A characteristic polynomial for a lattice exciton on an octahedron

The bonds ⟨ij⟩ are 1–2, 1–3, 1–4, 1–5, 2–3, 2–4, 2–6, 3–5, 3–6, 4–5, 4–6, 5–6. An electron hops with amplitude −t and a hole with −t′. They have energy U on the same site and V on bonded sites. Enclose the lowest eigenvalue E₀ for
  (a) t = 2; t′ = 3; U = −4; V = 0
  (b) t = 1; t′ = 2; U = −12; V = −2
  (c) t = 1; t′ = 4; U = −12; V = −1
  (d) t = 1; t′ = 2; U = −12; V = −1

Bounds are rounded outwards (lower ones down, upper ones up). Percentages come from the rounded numbers as printed.

(a) Let ψ depend on the particles' sites, in the order named. No off-diagonal element is positive, so by Perron–Frobenius some ground state is nonnegative and has every symmetry. Up to the site permutations (1 2 3 6 5 4), (1 6) and (1 2 6 5), the amplitudes (with their weights) are ψ₁ on [1,1] (6), ψ₂ on [1,2] (24), ψ₃ on [1,6] (6). The weight w counts the configurations that share an amplitude. H is symmetric for the squared norm Σ wψ², and ⟨H⟩ = Σ wψ(Hψ)/Σ wψ². On the amplitudes, H acts as
  (Hψ)₁ = −4ψ₁ − 20ψ₂
  (Hψ)₂ = −5ψ₁ − 10ψ₂ − 5ψ₃
  (Hψ)₃ = −20ψ₂
The sums of the principal minors, size by size, are −4 − 10 = −14; −60 − 100 = −160; 400. So q(x) = det(x − H) = x³ + 14x² − 160x − 400.

Expand about a whole number just below the spectrum: q(−21 + u) = u³ − 49u² + 575u − 127. The roots u are real because H is Hermitian, and positive because the signs alternate. With cₖ the coefficient of uᵏ, Σ 1/u = −c₁/c₀ and Σ 1/u² = (c₁² − 2c₀c₂)/c₀², and each sum exceeds the term of the lowest root. Σ 1/u = 575/127 gives E₀ ≥ −20.7792 (Newton's step), and Σ 1/u² = (575² − 2·127·49)/127² gives E₀ ≥ −21 + 127/√318179 ≥ −20.7749. The quotient of the sums is a weighted mean of the roots, so E₀ ≤ −21 + 575·127/318179 ≤ −20.7704. The trial state ψ = (5, 4, 4) has Hψ = (−100, −85, −80) and ⟨H⟩ = (−3000 − 8160 − 1920)/(150 + 384 + 96) = −436/21 ≤ −20.7619.

Hence −20.7749 ≤ E₀ ≤ −20.7704, a gap of 0.027% of the upper bound's depth below the best unsymmetrized configuration (at −4). Numerically (uncertified) E₀ ≈ −20.77483, so the upper bound has 98% of the slack.

(b) Now
  (Hψ)₁ = −12ψ₁ − 12ψ₂
  (Hψ)₂ = −3ψ₁ − 8ψ₂ − 3ψ₃
  (Hψ)₃ = −12ψ₂
The minors add to −12 − 8 = −20; 60 − 36 = 24; 432. So q(x) = x³ + 20x² + 24x − 432.

Now q(−18 + u) = u³ − 34u² + 276u − 216. Σ 1/u = 23/18 gives E₀ ≥ −17.2174, and Σ 1/u² = (276² − 2·216·34)/216² gives E₀ ≥ −18 + 216/√61488 ≥ −17.1290. Their quotient gives E₀ ≤ −18 + 276·216/61488 ≤ −17.0304. The trial state ψ = (7, 3, 2) has Hψ = (−120, −51, −36) and ⟨H⟩ = (−5040 − 3672 − 432)/(294 + 216 + 24) = −1524/89 ≤ −17.1235.

Hence −17.1290 ≤ E₀ ≤ −17.1235, a gap of 0.11% of the trial energy's depth below the best unsymmetrized configuration (at −12). Numerically E₀ ≈ −17.12563, so the lower bound has 61% of the slack.

(c) Now
  (Hψ)₁ = −12ψ₁ − 20ψ₂
  (Hψ)₂ = −5ψ₁ − 11ψ₂ − 5ψ₃
  (Hψ)₃ = −20ψ₂
The minors add to −12 − 11 = −23; 32 − 100 = −68; 1200. So q(x) = x³ + 23x² − 68x − 1200.

Now q(−24 + u) = u³ − 49u² + 556u − 144. Σ 1/u = 139/36 gives E₀ ≥ −23.7411, and Σ 1/u² = (556² − 2·144·49)/144² gives E₀ ≥ −24 + 144/√295024 ≥ −23.7349. Their quotient gives E₀ ≤ −24 + 556·144/295024 ≤ −23.7286. The trial state ψ = (10, 6, 5) has Hψ = (−240, −141, −120) and ⟨H⟩ = (−14400 − 20304 − 3600)/(600 + 864 + 150) = −6384/269 ≤ −23.7323.

Hence −23.7349 ≤ E₀ ≤ −23.7323, a gap of 0.022% of the trial energy's depth below the best unsymmetrized configuration (at −12). Numerically E₀ ≈ −23.73484, so the upper bound has 98% of the slack.

(d) Now
  (Hψ)₁ = −12ψ₁ − 12ψ₂
  (Hψ)₂ = −3ψ₁ − 7ψ₂ − 3ψ₃
  (Hψ)₃ = −12ψ₂
The minors add to −12 − 7 = −19; 48 − 36 = 12; 432. So q(x) = x³ + 19x² + 12x − 432.

Now q(−17 + u) = u³ − 32u² + 233u − 58. Σ 1/u = 233/58 gives E₀ ≥ −16.7511, and Σ 1/u² = (233² − 2·58·32)/58² gives E₀ ≥ −17 + 58/√50577 ≥ −16.7421. Their quotient gives E₀ ≤ −17 + 233·58/50577 ≤ −16.7328. The trial state ψ = (10, 4, 3) has Hψ = (−168, −67, −48) and ⟨H⟩ = (−10080 − 6432 − 864)/(600 + 384 + 54) = −2896/173 ≤ −16.7398.

Hence −16.7421 ≤ E₀ ≤ −16.7398, a gap of 0.049% of the trial energy's depth below the best unsymmetrized configuration (at −12). Numerically E₀ ≈ −16.74201, so the upper bound has 96% of the slack.